A three-state model of the dipole moment μ_z of InF, bounded by hand

InF has a bond of 2.01 Å, with z pointing from In to F. Take the Coulomb Hamiltonian Ĥ of 8 electrons (22 more are frozen) in 7 orbitals: 6σ² 3π⁴ 7σ² of Hartree–Fock (RHF) in def2-TZVP (whose core potential replaces a further 28 electrons, not counted in the labels), and the span of their 3 most occupied MP2 natural virtuals. A is the dipole moment μ_z, Σqz over all charges q, about the centre of nuclear charge (in D).

Keep only the RHF determinant Φ and the normalized parts 3π² → 4π² of ĤΦ and 7σ → 8σ of AΦ. In that order, rounding defines a finite model. With rows separated by semicolons, the energy above Φ's, in 0.01 Eh, is
H = [0, 30, 0; 30, 233, 0; 0, 0, 99],
and A = −3.402 + 0.1B, with
B = [0, 0, 38; 0, 66, 0; 38, 0, −71].
Enclose ⟨B⟩ in the lowest eigenvector ψ of H, whose eigenvalue is E₀. Bounds are rounded outwards.

The bounds on s² and 2sΔ, and the second proof's energy U, are rounded up before they are used. Widths and the percentage come from the printed numbers.

Without its first row and column, H has Gershgorin discs that start at 233 and 99. By interlacing, its second eigenvalue is at least β = 99. The discs of B give −109 ≤ B ≤ 66. A trial vector with mean energy U and variance σ² is within an angle of ψ whose sine s obeys s² ≤ σ²/(σ² + (β − U)²). If B has mean b and variance Δ² in it, splitting ψ along and across it gives b − 2sΔ − s²(b + 109) ≤ ⟨B⟩ ≤ b + 2sΔ + s²(66 − b).

Φ itself has U = b = 0, σ² = 30² = 900 and Δ² = 38² = 1444. So s² ≤ 900/(900 + 99²) ≈ 0.0842, 2sΔ ≤ 22.1, and ⟨B⟩ lies in [−32, 28].

First-order perturbation theory gives (1, −30/233, 0/99), and 20 times that rounds to v = (20, −3, 0). Then v·v = 409, Hv = (−90, −99, 0) and Bv = (0, −198, 760), so U = −1503/409 ≈ −3.6748, σ² = 17901/409 − U² ≈ 30.263, b = 594/409 ≈ 1.452 and Δ² = 616804/409 − b² ≈ 1506. So s² ≤ 30.263/(30.263 + 102.675²) ≈ 0.00287, 2sΔ ≤ 4.16, and ⟨B⟩ lies in [−3.1, 5.8].

Correcting each entry but the first by its residual over H_ii − U gives (20, −3 + 110/236.7, 0/102.7), and 5 times that rounds to v = (100, −13, 0). Then v·v = 10169, Hv = (−390, −29, 0) and Bv = (0, −858, 3800), so U = −38623/10169 ≈ −3.798112, σ² = 152941/10169 − U² ≈ 0.61427, b = 11154/10169 ≈ 1.097 and Δ² = 15176164/10169 − b² ≈ 1491. So s² ≤ 0.61427/(0.61427 + 102.798²) ≈ 5.82×10⁻⁵, 2sΔ ≤ 0.590, and ⟨B⟩ lies in [0.5, 1.7].

Correcting each entry but the first by its residual over H_ii − U gives (100, −13 + 78.4/236.8, 0/102.8), and 5 times that rounds to v = (500, −63, 0). Then v·v = 253969, Hv = (−1890, 321, 0) and Bv = (0, −4158, 19000), so U = −965223/253969 ≈ −3.8005544, σ² = 3675141/253969 − U² ≈ 0.026611, b = 261954/253969 ≈ 1.031 and Δ² = 378288964/253969 − b² ≈ 1488. So s² ≤ 0.026611/(0.026611 + 102.801²) ≈ 2.52×10⁻⁶, 2sΔ ≤ 0.123, and ⟨B⟩ lies in [0.90, 1.16].

A second proof needs no gap. If H + λB − L is positive, its mean in ψ gives λ⟨B⟩ ≥ L − E₀ ≥ L − U, with U = −3.80055 from the last v. Each L is just under the lowest eigenvalue of H + λB, found numerically, at the best of 12 round λ of each sign. For λ = 0.002 and L = −3.79864 that matrix is [3.79864, 30, 0.076; 30, 236.93064, 0; 0.076, 0, 102.65664]. Eliminating from the last row up, exactly but shown rounded, leaves [3.798584, 30; 30, 236.93064], and finally 3.798584 − 30²/236.93064 ≈ 4×10⁻⁶. All pivots are positive, so ⟨B⟩ ≥ (−3.79864 + 3.80055)/0.002 = 0.955.

For λ = −0.002 and L = −3.80281 that matrix is [3.80281, 30, −0.076; 30, 236.67081, 0; −0.076, 0, 102.94481]. Eliminating from the last row up, exactly but shown rounded, leaves [3.802754, 30; 30, 236.67081], and finally 3.802754 − 30²/236.67081 ≈ 4×10⁻⁶. All pivots are positive, so ⟨B⟩ ≤ (−3.80281 + 3.80055)/(−0.002) = 1.13.

The second proof's interval is 1.5 times narrower than the first proof's best. Together they put ⟨B⟩ in [0.955, 1.13], and this model's ⟨A⟩ in [−3.3065, −3.289] D. Diagonalization (uncertified) gives E₀ = −3.80067, a second eigenvalue of 99.0 against β = 99, and ⟨B⟩ = 1.043, of whose size the width is 17%. With all ¹A₁ states of these orbitals, ⟨A⟩ would be −3.19; the bounds cover neither the truncation nor the rounding.